A dilute three-dimensional Bose gas with three repulsive steps

Spinless bosons fill space, with ħ = mass = 1 and a pair potential v(r) that is 9 up to r = 0.2, 2.25 up to r = 0.5, 0.25 up to r = 1 and 0 beyond. We bound the ground-state energy per particle, e, in the thermodynamic limit, at the densities n = 0.00005, n = 0.000005, n = 10⁻¹² and n = 2×10⁻¹⁴.

Bounds on e are rounded outwards (lower ones down, upper ones up), and the gaps between them come from the printed numbers. Each k² is rounded down.

Solve ∇²f = vf outwards, with sinh(κr)/r and cosh(κr)/r, κ = √v: κ = 3 gives f′/f = 0.5861 at r = 0.2, κ = 1.5 gives f′/f = 0.4187 at r = 0.5 and κ = 0.5 gives f′/f = 0.16313 at r = 1. Matching 1 − a/r gives the scattering length a = 0.16313/1.16313 = 0.14025. Energies marked * are in units of the dilute limit, 2πna. The mean field would give e* ≤ 1.317.

Dyson's lemma. If −∇²f + vf = k²f has f > 0 and f′ ≥ 0 up to R, then integrating along rays in the other particles' Voronoi cells gives H ≥ k²X/2, where X counts the particles with a neighbour within R. The others form a packing, so their share is at most √2/(nR³) (Hales), and e ≥ k²(1 − share)/2.

From above, take such an f with f′(b) just above 0, scaled to 1 from b on. Its product over pairs has e = (n/2)∫g(v − ½∇²ln f) (Jackson–Feenberg). The bracket is nonnegative, and as f ≤ 1 the pair distribution obeys g ≤ f²/(1 − h)², with h = n∫(1 − f²). So e ≤ e₂/(1 − h)², where e₂ = (n/2)∫(f′² + vf²).

Quantity | n = 0.00005 | n = 0.000005 | n = 10⁻¹² | n = 2×10⁻¹⁴
na³ | 1.38×10⁻⁷ | 1.38×10⁻⁸ | 2.76×10⁻¹⁵ | 5.52×10⁻¹⁷
R | 38 | 85 | 15000 | 55000
k² | 0.00000771 | 6.87×10⁻⁷ | 1.24×10⁻¹³ | 2.52×10⁻¹⁵
packed share | 0.5155 | 0.461 | 0.419 | 0.425
e* ≥ | 0.0423 | 0.0420 | 0.0408 | 0.0411
b | 15 | 30 | 5000 | 20000
h | 0.00399 | 0.00159 | 8.82×10⁻⁶ | 2.82×10⁻⁶
e₂* | 1.0113 | 1.0056 | 1.0000 | 1.0000
e* ≤ | 1.0195 | 1.0089 | 1.0001 | 1.0001

Cells (Lieb–Yngvason). In Neumann cells of side ℓ, keep a share η of the kinetic energy, with gap Δ = ηπ²/(2ℓ²), and turn the rest into UX, with U = (1 − η)k²/2. In the constant state |0⟩ of p particles, let q be the chance that a pair is within R, and q₀ ≤ 1 its value without walls. Then ⟨X⟩ ≥ x = p(q/q₀)(1 − (1 − q₀)^(p−1)), and counting pairs gives ⟨X²⟩/⟨X⟩ ≤ w = min(p, p(p − 1)q[2 + (p − 2)(4q₀ + (p − 3)q)]/x). Since X ≥ X|0⟩⟨0|X/⟨X⟩, the cell's energy Eₚ is at least the smaller root of E² − (Δ + Uw)E + ΔUx, and E₁ = 0. If Eₚ ≥ μp − c up to a p at which Eₚ ≥ μp, superadditivity extends that to all p, and e ≥ μ − c/(nℓ³). The tables show a few p, and their x, w and Eₚ* use unrounded inputs.

n = 0.00005: ℓ = 43, R = 12, k² = 0.000248 and η = 0.35 give Δ* = 21.2, U* = 1.83 and q = 0.06509. Take μ* = 0.4948.
p | 2 | 4 | 10 | 16
x | 0.1302 | 0.7121 | 4.121 | 8.706
w | 2.000 | 3.135 | 10.00 | 16.00
Eₚ* | 0.2048 | 1.068 | 4.578 | 7.939
Eₚ* − μ*p | −0.7848 | −0.9112 | −0.37 | 0.0222
The worst of all p ≤ 16 is p = 4, so e* ≥ 0.4948 − 0.9112/3.97535, which certifies 0.265.

n = 0.000005: ℓ = 92, R = 23, k² = 0.0000349 and η = 0.23 give Δ* = 30.4, U* = 3.05 and q = 0.04856. Take μ* = 0.6355.
p | 2 | 3 | 10 | 17
x | 0.09713 | 0.2818 | 3.385 | 8.343
w | 2.000 | 2.338 | 8.798 | 17.00
Eₚ* | 0.2484 | 0.7098 | 6.146 | 10.84
Eₚ* − μ*p | −1.0226 | −1.1967 | −0.209 | 0.0365
The worst of all p ≤ 17 is p = 3, so e* ≥ 0.6355 − 1.1967/3.89344, which certifies 0.328.

n = 10⁻¹²: ℓ = 32000, R = 2500, k² = 2.69×10⁻¹¹ and η = 0.077 give Δ* = 421, U* = 14.1 and q = 0.001826. Take μ* = 1.441.
p | 2 | 16 | 32 | 72 | 111
x | 0.003653 | 0.4323 | 1.759 | 8.713 | 20.04
w | 2.000 | 2.479 | 3.945 | 12.20 | 27.12
Eₚ* | 0.04824 | 5.695 | 23.00 | 106.2 | 195.7
Eₚ* − μ*p | −2.83376 | −17.361 | −23.112 | 2.448 | 35.749
The worst of all p ≤ 111 is p = 32, so e* ≥ 1.441 − 23.112/32.768, which certifies 0.735.

n = 2×10⁻¹⁴: ℓ = 140000, R = 8200, k² = 7.63×10⁻¹³ and η = 0.056 give Δ* = 800, U* = 20.4 and q = 0.0007873. Take μ* = 1.577.
p | 2 | 27 | 55 | 128 | 200
x | 0.001575 | 0.5469 | 2.287 | 12.14 | 28.86
w | 2.000 | 2.584 | 4.446 | 15.62 | 36.24
Eₚ* | 0.03061 | 10.62 | 44.15 | 221.0 | 421.8
Eₚ* − μ*p | −3.12339 | −31.959 | −42.585 | 19.144 | 106.4
The worst of all p ≤ 200 is p = 55, so e* ≥ 1.577 − 42.585/54.88, which certifies 0.801.

Result | n = 0.00005 | n = 0.000005 | n = 10⁻¹² | n = 2×10⁻¹⁴
e* ≥, cells reoptimized for Temple's Ux(Δ − Uw)/(Δ − Ux) | 0.236 | 0.294 | 0.730 | 0.797
best gap/upper bound | 74% | 67% | 27% | 20%